A two-electron CdTe quantum dot in a magnetic field

Two electrons move in a continuous plane with ħω₀ = 0.5 meV of parabolic confinement and a perpendicular field of 0.09 T. CdTe is modelled by one band with m* = 0.096, dielectric constant 10.2 and |g*| = 1.6, taking 1 hartree = 27211.4 meV and μ_B = 0.057884 meV/T as exact. Is the ground state a singlet or a triplet?

Bounds on ε, on energies and on the fields at which levels change order are rounded outwards (lower ones down, upper ones up). Percentages come from the printed bounds.

In meV, ½ħω_c = 0.057884 × 0.09/0.096 = 0.05426625, ħω = √(0.5² + 0.05426625²) = 0.5029362, and the effective hartree is 27211.4 × 0.096/10.2² = 25.10856. So the relative motion is p² + r²/4 + λ/r with λ = √(25.10856/0.5029362) = 7.065688. If λ/r raises its lowest level of angular momentum m by ε, the energy is 0.5029362(2 + m + ε) − 0.05426625m, less 1.6 × 0.057884 × 0.09 = 0.00833530 for the triplets of odd m. Only m ≥ 0 can win.

In the free state, Bazley gives ε ≥ min(λ/⟨r⟩, 2), and first order ε ≤ λ⟨r⟩/(2m + 1). The tangent 1/r ≥ 3/2a − r²/2a³ leaves an oscillator.
m | ⟨r⟩ | Bazley | a | tangent | first order
0 | √(π/2) | 2.000 | 2.5 | 4.2394 + 1(√0.0956 − 1), so 3.548 | 8.856
1 | (3/2)√(π/2) | 2.000 | 2.7 | 3.9254 + 2(√0.2821 − 1), so 2.987 | 4.428
2 | (15/8)√(π/2) | 2.000 | 3 | 3.5328 + 3(√0.4766 − 1), so 2.603 | 3.321

Now let f be that state times n powers of r. Rayleigh–Ritz gives upper bounds, and the inner projection λ/r ≥ λ|g⟩⟨g|r|g⟩⁻¹⟨g|, on the functions g = (free Hamiltonian − energy)f, gives lower ones.
m | at λ = 0 | simple bounds | n = 8
0 | 1.006 | [2.790, 5.460] | [3.13759, 3.13760]
1 | 1.446 | [2.948, 3.674] | [3.16757, 3.16758]
2 | 1.903 | [3.212, 3.574] | [3.35829, 3.35830]
The tangent at a = 3.2 puts m = 3 above 3.514 even with the Zeeman term, and rises by about 0.33 for each further m. So the ground state is the m = 0 singlet, with the m = 1 triplet 0.02997 to 0.02999 meV higher. Of the listed m, the simple bounds would leave m = 0, 1 and 2 open.

The first five m have these energies at other fields, where a higher m may lie lower.
B (T) | ħω | λ | m = 0 | m = 1 | m = 2 | m = 3 | m = 4
0 | √(0.25 + 0²) = 0.5000 | 7.086 | [3.123, 3.124] | [3.215, 3.216] | [3.450, 3.451] | [3.770, 3.771] | [4.140, 4.141]
0.0225 | √(0.25 + 0.01357²) = 0.5002 | 7.085 | [3.124, 3.125] | [3.200, 3.201] | [3.424, 3.425] | [3.728, 3.729] | [4.088, 4.089]
0.045 | √(0.25 + 0.02713²) = 0.5007 | 7.081 | [3.127, 3.128] | [3.187, 3.188] | [3.400, 3.401] | [3.689, 3.690] | [4.037, 4.038]
0.135 | √(0.25 + 0.08140²) = 0.5066 | 7.040 | [3.154, 3.155] | [3.154, 3.155] | [3.324, 3.325] | [3.555, 3.556] | [3.862, 3.863]
0.18 | √(0.25 + 0.10853²) = 0.51164 | 7.005 | [3.179, 3.180] | [3.148, 3.149] | [3.298, 3.299] | [3.502, 3.503] | [3.790, 3.791]
0.27 | √(0.25 + 0.1628²) = 0.5258 | 6.910 | [3.246, 3.247] | [3.156, 3.157] | [3.269, 3.270] | [3.421, 3.422] | [3.675, 3.676]

These selected pairs of levels provably change order:
m | n | between (T) | width/upper end | time
0 and 1 | 2 | not resolved | – | –
0 and 1 | 3 | 0.09 and 0.28 | 68% | 0.42 s
0 and 1 | 4 | 0.1337 and 0.1355 | 1.3% | 0.26 s
0 and 1 | 6 | 0.13438 and 0.13439 | 0.0074% | 0.18 s
1 and 3 | 8 | 0.58860 and 0.58861 | 0.0017% | 0.26 s
1 and 2 | 8 | 0.59787 and 0.59788 | 0.0017% | 0.28 s